Temple and Schur bounds for Mn₅ as an edge-capped square

Sites 1, 2 are Mn³⁺ (s = 2); sites 3, 4, 5 are Mn⁴⁺ (s = 3/2). H = Σ J Sᵢ·Sⱼ over 6 bonds (model values, cm⁻¹):
J = 22 on 1–5
J = 20 on 2–5
J = −10 on 1–4, 3–4
J = −8 on 2–3
J = 4 on 1–2
Bound E(S), the lowest energy of total spin S, and find the ground state's spin.

Bounds are rounded outwards (lower ones down, upper ones up), and the squared elements w and the terms of Schur's sum are rounded up. Errors and differences come from the printed numbers.

With S(…) summing spins, H is H₀ = 4 S₁·S₂ + 20 S(1,2)·S₅ − 10 S₃·S₄ plus V = −10 S₁·S₄ + 2 S₁·S₅ − 8 S₂·S₃. If S(1,2), S(1,2,5) and S(3,4) have spins a, b and c, H₀ has Kambe's levels ε = −8 a(a+1) + 10 b(b+1) − 5 c(c+1) − 24. Piece by piece,
  −10 S₁·S₄ ≥ −10×2×(3/2) = −30
  2 S₁·S₅ ≥ −2×(3/2)×(2 + 1) = −9
  −8 S₂·S₃ ≥ −8×2×(3/2) = −24
So V ≥ −30 − 9 − 24 = −63.

By Weyl, a sector's nth level is at least its nth ε − 63; ρ is this bound for n = 2. Its first Kambe state has ⟨H⟩ = η ≥ E, where each bond of V adds J × projection factors × the dot product of the groups it joins. V's squared elements w to other states follow from 6j symbols, and only nonzero ones are listed. Temple gives E ≥ η − Σw/(ρ − η) if η < ρ. The Schur complement gives E ≥ L if L < ρ and Σ w/(ε − 63 − L) ≤ η − L.

S = 11/2, 20 multiplets: (a, b, c) = (4, 5/2, 3) at ε = −156.5, (3, 5/2, 3) at −92.5, (4, 7/2, 3) at −86.5, (4, 7/2, 2) at −56.5, …
  η = −156.5 − 10×(5/7)×(1/2)×(15/2) + 2×(1/2)×(−15/2) − 8×(5/7)×(1/2)×(15/2) = −2971/14, between −212.2143 and −212.2142, and ρ = −155.5.
  To (3, 5/2, 3) at −92.5: w = (−3×10 + 7×2 + 3×8)²×135/5488 < 1.5744
  To (4, 7/2, 3) at −86.5: w = (−10 − 8)²×1755/3136 < 181.33
  To (4, 7/2, 2) at −56.5: w = (−10 + 8)²×135/448 < 1.2054
  To (3, 7/2, 3) at −22.5: w = (−10 + 8)²×117/21952 < 0.02132
  To (3, 7/2, 2) at 7.5: w = (−10 − 8)²×9/3136 < 0.92985
  Temple: E ≥ −212.2143 − 185.06097/56.7142 ≥ −215.48.
  Schur: L = −215.03 works, as 1.5744/59.53 + 181.33/65.53 + 1.2054/95.53 + 0.02132/129.53 + 0.92985/159.53 ≤ 0.0265 + 2.7672 + 0.0127 + 0.0002 + 0.0059 = 2.8125 ≤ 2.8157.

S = 9/2, 32 multiplets: (a, b, c) = (4, 5/2, 3) at ε = −156.5, (3, 3/2, 3) at −142.5, (4, 5/2, 2) at −126.5, (2, 3/2, 3) at −94.5, …
  η = −156.5 − 10×(5/7)×(1/2)×2 + 2×(1/2)×(−15/2) − 8×(5/7)×(1/2)×2 = −1238/7, between −176.858 and −176.857, and ρ = −205.5.
  To (3, 3/2, 3) at −142.5: w = (−10 + 8)²×99/70 < 5.658
  To (4, 5/2, 2) at −126.5: w = (−10 + 8)²×1375/784 < 7.016
  To (3, 5/2, 3) at −92.5: w = (−4×10 + 35×2 + 4×8)²×27/27440 < 3.783
  To (4, 7/2, 3) at −86.5: w = (−10 − 8)²×1125/1568 < 232.5
  To (3, 5/2, 2) at −62.5: w = (−10 − 8)²×297/5488 < 17.54
  To (4, 7/2, 2) at −56.5: w = (−10 + 8)²×225/1568 < 0.574
  To (3, 7/2, 3) at −22.5: w = (−10 + 8)²×75/10976 < 0.02734
  To (3, 7/2, 2) at 7.5: w = (−10 − 8)²×15/10976 < 0.4428
  Temple fails, as η ≥ ρ.
  Schur: L = −205.74 works, as 5.658/0.24 + 7.016/16.24 + 3.783/50.24 + 232.5/56.24 + 17.54/80.24 + 0.574/86.24 + 0.02734/120.24 + 0.4428/150.24 ≤ 23.575 + 0.433 + 0.076 + 4.135 + 0.219 + 0.007 + 0.001 + 0.003 = 28.449 ≤ 28.882.

S = 7/2, 42 multiplets: (a, b, c) = (4, 5/2, 3) at ε = −156.5, (3, 3/2, 3) at −142.5, (4, 5/2, 2) at −126.5, (2, 1/2, 3) at −124.5, …
  η = −156.5 − 10×(5/7)×(1/2)×(−5/2) + 2×(1/2)×(−15/2) − 8×(5/7)×(1/2)×(−5/2) = −2071/14, between −147.929 and −147.928, and ρ = −205.5.
  To (3, 3/2, 3) at −142.5: w = (−10 + 8)²×45/28 < 6.429
  To (4, 5/2, 2) at −126.5: w = (−10 + 8)²×100/49 < 8.164
  To (3, 3/2, 2) at −112.5: w = (−10 − 8)²×27/140 < 62.49
  To (3, 5/2, 3) at −92.5: w = (−10 − 7×2 + 8)²×135/5488 < 6.298
  To (4, 7/2, 3) at −86.5: w = (−10 − 8)²×495/784 < 204.6
  To (3, 5/2, 2) at −62.5: w = (−10 − 8)²×108/1715 < 20.41
  To (4, 7/2, 2) at −56.5: w = (−10 + 8)²×45/784 < 0.2296
  To (3, 7/2, 3) at −22.5: w = (−10 + 8)²×33/5488 < 0.02406
  To (3, 7/2, 2) at 7.5: w = (−10 − 8)²×3/5488 < 0.1772
  Temple fails, as η ≥ ρ.
  Schur: L = −205.63 works, as 6.429/0.13 + 8.164/16.13 + 62.49/30.13 + 6.298/50.13 + 204.6/56.13 + 20.41/80.13 + 0.2296/86.13 + 0.02406/120.13 + 0.1772/150.13 ≤ 49.454 + 0.507 + 2.075 + 0.126 + 3.646 + 0.255 + 0.003 + 0.001 + 0.002 = 56.069 ≤ 57.701.

S = 5/2, 46 multiplets: (a, b, c) = (4, 5/2, 3) at ε = −156.5, (3, 3/2, 3) at −142.5, (4, 5/2, 2) at −126.5, (2, 1/2, 3) at −124.5, …
  η = −156.5 − 10×(5/7)×(1/2)×(−6) + 2×(1/2)×(−15/2) − 8×(5/7)×(1/2)×(−6) = −878/7, between −125.429 and −125.428, and ρ = −205.5.
  To (3, 3/2, 3) at −142.5: w = (−10 + 8)²×81/70 < 4.629
  To (4, 5/2, 2) at −126.5: w = (−10 + 8)²×1215/784 < 6.199
  To (3, 3/2, 2) at −112.5: w = (−10 − 8)²×81/175 < 150
  To (3, 5/2, 3) at −92.5: w = (−12×10 − 35×2 + 12×8)²×27/27440 < 8.695
  To (4, 7/2, 3) at −86.5: w = (−10 − 8)²×675/1568 < 139.5
  To (3, 5/2, 2) at −62.5: w = (−10 − 8)²×6561/137200 < 15.5
  To (4, 7/2, 2) at −56.5: w = (−10 + 8)²×27/1568 < 0.06888
  To (3, 7/2, 3) at −22.5: w = (−10 + 8)²×45/10976 < 0.0164
  To (3, 7/2, 2) at 7.5: w = (−10 − 8)²×9/54880 < 0.05314
  Temple fails, as η ≥ ρ.
  Schur: L = −205.57 works, as 4.629/0.07 + 6.199/16.07 + 150/30.07 + 8.695/50.07 + 139.5/56.07 + 15.5/80.07 + 0.06888/86.07 + 0.0164/120.07 + 0.05314/150.07 ≤ 66.129 + 0.386 + 4.989 + 0.174 + 2.488 + 0.194 + 0.001 + 0.001 + 0.001 = 74.363 ≤ 80.141.

Diagonalization certifies −213.99512 ≤ E(11/2) ≤ −213.99511. Errors from that upper end, relative to η − E ≈ −212.2142 + 213.99511 = 1.78091, with Schur and Ritz keeping the lowest Kambe states exactly:
  Weyl: ≥ −219.5 (309%)
  Temple: ≥ −215.48 (83%)
  1 state: ≥ −215.03 (58%), ≤ −212.2142 (100%)
  2 states: ≥ −215.05 (59%), ≤ −212.23 (99.1%)
  3 states: ≥ −214.006 (0.61%), ≤ −213.965 (1.7%)
  5 states: ≥ −214.0030 (0.44%), ≤ −213.974 (1.2%)
  9 states: ≥ −213.99518 (<0.01%), ≤ −213.99489 (0.012%)
Schur's bound holds at every size, but need not rise with it.
Second-order perturbation theory, −212.2142 − 1.5744/64 − 181.33/70 − 1.2054/100 − 0.02132/134 − 0.92985/164 ≈ −214.85, is too low by 48% of η − E.

For other spins Weyl gives E(1/2) ≥ −219.5 from (4, 5/2, 3), E(3/2) ≥ −219.5 from (4, 5/2, 3), E(13/2) ≥ −149.5 from (4, 7/2, 3), and no less for the rest. Schur improves that to E(1/2) ≥ −189.52 and E(3/2) ≥ −205.53. So S = 11/2 is lowest, by between −205.74 + 213.99511 = 8.25511 and −176.857 + 213.99512 = 37.13812 cm⁻¹.